The 5dδ level of LiH³⁺ at R = 10 bohr

An electron in ℝ³ has H = −½Δ − 3/r_A − 1/r_B in atomic units, with A and B fixed 10 apart. In ξ = (r_A+r_B)/10 and η = (r_B−r_A)/10, 5dδ has axial angular momentum m = 2, 2 nodes in ξ and no node in η. We enclose the 5dδ eigenvalue E.

Bounds are rounded outwards (lower ones down, upper ones up). Gaps and percentages come from the printed numbers, unless stated otherwise.

At R = 0 the level is the 5d state of charge 4, at −8/25. At large R, 5dδ becomes A's n = 5 parabolic state with n₁ = 2, n₂ = 0, at −9/50.

With E = −(1/50)p², 2r_Ar_B(H−E) splits into
X = −∂(ξ²−1)∂ + 4/(ξ²−1) + p²(ξ²−1) − 40ξ on ξ > 1 and Y = −∂(1−η²)∂ + 4/(1−η²) + p²(1−η²) − 20η on |η| < 1.
Let α be X's third eigenvalue, and β Y's lowest. Both grow with p, and they cancel at the p of 5dδ. So any p and λ with α ≥ λ ≥ −β prove E ≥ −(1/50)p², and the reverse inequalities prove the reverse.

For a lower bound take p = 3.5 and λ = −6.5, and put ν = 40/2p = 40/7 and x = 7(ξ−1). Expand in Laguerre functions, f = x e^(−x/2) Σ cₖLₖ⁽²⁾(x), whose squared norms go as the binomials C(k+2,2). X is the diagonal 14(k+3/2) − ν(ν−1) − 40, plus D†D with D = x d/dx + x/2 − 33/7, minus 14/(x+14). D†D is a sum of squares that link neighbouring k. The last term is −1 plus more squares, since f²x/(x+14) is the minimum of (f−d)² + xd²/14 over a second series d with coefficients dₖ. Dropping the squares that reach k ≥ 4 can only lower X + 6.5. It leaves a diagonal tail ≥ 15.5 and this form, exact in the proof and rounded here:
−40.44c₀² − 79.32c₁² − 74.63c₂² + 15.61c₃² + (3.714c₀ + 3c₁)² + 3(2.714c₁ + 4c₂)² + 6(1.714c₂ + 5c₃)² + (c₀ − d₀)² + 3(c₁ − d₁)² + 6(c₂ − d₂)² + 10(c₃ − d₃)² + 0.2143(d₀ − d₁)² + 0.8571(d₁ − d₂)² + 2.143(d₂ − d₃)².
Gaussian elimination, here and below on the exact form, gives the pivots 1.21 (d₀), −26.5 (c₀), 4.03 (d₁), −42.9 (c₁), 8.83 (d₂), 17.0 (c₂), 11.5 (d₃), 17.4 (c₃). Each negative one counts an eigenvalue under λ, and with 2 negative pivots, α ≥ −6.5.

On series Σ (2l+1)uₗPₗ⁽²⁾(η) of associated Legendre functions, Y − 6.5 has the form Σ C(l+2,4)[(2l+1)(l²+l−26.5)uₗ² + 20(l+3)(uₗ−uₗ₊₁)² + 12.25(l+3)(l+4)(uₗ−uₗ₊₂)²/(2l+3)]. Dropping the squares that reach l ≥ 8 leaves a tail ≥ 45.5 and this symmetric 6×6 band matrix:
l | diagonal | to l+1 | to l+2 | pivot
2 | 50 | −100 | −52.5 | 50.0
3 | 478.3 | −600 | −285.8 | 278
4 | 2810 | −2100 | −935.5 | 970
5 | 11708 | −5600 | −2375 | 3190
6 | 33240 | −12600 | – | 10611
7 | 70730 | – | – | 35662
With no negative pivot, β ≥ 6.5 and E ≥ −(1/50)(3.5)² ≥ −0.2450.

For an upper bound keep every square, but set the coefficients with k ≥ 4 or l ≥ 8 to zero, which can only raise α and β. At p = 3.48, λ = −6.6 and ν = 500/87, X + 6.6 gives
−40.80c₀² − 80.65c₁² − 77.77c₂² + 9.577c₃² + (3.747c₀ + 3c₁)² + 3(2.747c₁ + 4c₂)² + 6(1.747c₂ + 5c₃)² + 10(0.7471c₃)² + (c₀ − d₀)² + 3(c₁ − d₁)² + 6(c₂ − d₂)² + 10(c₃ − d₃)² + 0.2155(d₀ − d₁)² + 0.8621(d₁ − d₂)² + 2.155(d₂ − d₃)² + 4.310d₃²,
with pivots 1.22 (d₀), −26.6 (c₀), 4.04 (d₁), −43.6 (c₁), 8.84 (d₂), 14.7 (c₂), 15.8 (d₃), −13.0 (c₃), so α < −6.6. Y − 6.6 gives Σ C(l+2,4)[(2l+1)(l²+l−26.6)uₗ² + 20(l+3)(uₗ−uₗ₊₁)² + 12.1104(l+3)(l+4)(uₗ−uₗ₊₂)²/(2l+3)], which is about −440 at (u₂, u₃, u₄, u₅, u₆, u₇) = (100, 42, 14, 4, 1, 0). So β < 6.6 and E < −0.2422.

Keeping N Laguerre and L Legendre terms, and tuning p, gives these bounds on E. The spreads are the distances between the two bounds on α, and on β, at the true p.
N | L | α spread | β spread | lower | upper | gap/(−E) | time
0 | 0 | – | – | −0.471 | none | – | 6 ms
4 | 2 | 0.06 | 19 | −0.348 | −0.225 | 51% | 7 ms
4 | 4 | 0.06 | 4 | −0.264 | −0.241 | 9.5% | 7 ms
4 | 6 | 0.06 | 0.06 | −0.24365 | −0.24302 | 0.26% | 7 ms
5 | 8 | 7×10⁻⁵ | 0.0003 | −0.2432062 | −0.2432043 | 0.00078% | 7 ms
6 | 10 | 9×10⁻⁷ | 6×10⁻⁷ | −0.2432045455 | −0.2432045382 | 3.0×10⁻⁶% | 9 ms
The first row, with no squares, solves 14p + 20/p − 400/p² = 55. With long cuts but one whole group of squares omitted, the bound is −0.300 without D†D (23% too low), −0.296 without 20(1−η) (22% too low), −0.289 without p²(1−η²) (19% too low) and −0.2446 without the differences of the dₖ (0.57% too low).

Uncertified, the eigenfunctions of X and Y for 5dδ have ⟨ξ⟩ = 1.968, ⟨ξ²⟩ = 4.532, ⟨η⟩ = 0.634 and ⟨η²⟩ = 0.444. So ⟨1/r_A⟩ = (1/5)(1.968 + 0.634)/(4.532 − 0.444) = 0.127, ⟨1/r_B⟩ = (1/5)(1.968 − 0.634)/(4.532 − 0.444) = 0.0653. Their unrounded values give ⟨−½Δ⟩ = 0.204 and, by the virial theorem, dE/dR = 0.0039.

Changing the number of ξ nodes from 2, cuts that reach a gap of 0.01% before rounding give:
level | ξ, η nodes | p | N | L | E
3dδ | 0, 0 | 5.5 | 3 | 9 | [−0.59687, −0.59684]
4dδ | 1, 0 | 4.2 | 4 | 8 | [−0.36027, −0.36025]
5dδ | 2, 0 | 3.5 | 5 | 8 | [−0.24321, −0.24320]
6dδ | 3, 0 | 3.0 | 6 | 7 | [−0.17578, −0.17576]
7dδ | 4, 0 | 2.6 | 8 | 7 | [−0.13312, −0.13311]
Written as −16/(2(n−δ)²), their midpoints have the quantum defects δ ≈ −0.661, −0.712, −0.735, −0.746 and −0.752.